The band edge of a layered potential

A particle on the line has H = −d²/dx² + V (ħ²/2m = 1). V is periodic, and each period has layers of widths w = (1/4, 1/4, 1/2) and heights h = (0, 16, 1). Enclose the bottom E₀ of the spectrum.

Bounds are rounded outwards (lower ones down, upper ones up), the free gap is rounded down, and the rank-one test's sum is rounded up. Percentages come from the rounded numbers as printed.

The bottom belongs to a periodic function, and H ≥ V + W′ − W² for any W. The mean of V is μ = (4 + 1/2) = 9/2, an upper bound. With W′ = μ − V, W passes the interfaces at 0, 9/8, −7/4, 0 plus a constant, so centring it gives E₀ ≥ 9/2 − (23/16)² = 623/256 > 2.433.

On one period −d²/dx² ≥ Δ(1 − |1⟩⟨1|), with Δ ≤ 4π²/(Σw)², the free gap, and |1⟩ the normalized constant. By Cauchy–Schwarz, H ≥ E if E < Δ and Σw/(h + Δ − E) ≤ Σw/Δ. Here 4π² > 39 = Δ, and E = 7/2 passes the rank-one test: 1/142 + 1/206 + 1/73 ≤ 0.025596 ≤ 1/39. So E₀ ≥ 7/2 = 3.5.

For an upper bound let g be periodic with mean zero and g″ = V − μ, so that ∫Vg = −∫g′². At depth t in each layer, the first-order correction is
  g = 1/8 − 3t/8 − 9t²/4: ∫g′² = 63/256, ∫g² = 29/20480
  g = −7/64 − 3t/2 + 23t²/4: ∫g′² = 133/768, ∫g² = 493/61440
  g = −1/8 + 11t/8 − 7t²/4: ∫g′² = 97/384, ∫g² = 89/15360
In all ∫g′² = 43/64, ∫g² = 39/2560 and ∫(V − μ)g² = 21/320. So 1 + (5/6)g gives E₀ ≤ 9/2 + (−1505/2304 + 35/768)/(1 + 65/6144) = 20749/5322 < 3.899.

So 3.500 ≤ E₀ ≤ 3.899, a gap of 66% of the depth below V's mean (0.605). Numerically (uncertified) E₀ ≈ 3.8951. On the same scale the lower bounds 2.433 and 3.500 miss it by 242% and 65%, and the upper bounds 4.500 and 3.899 by 100% and 0.64%.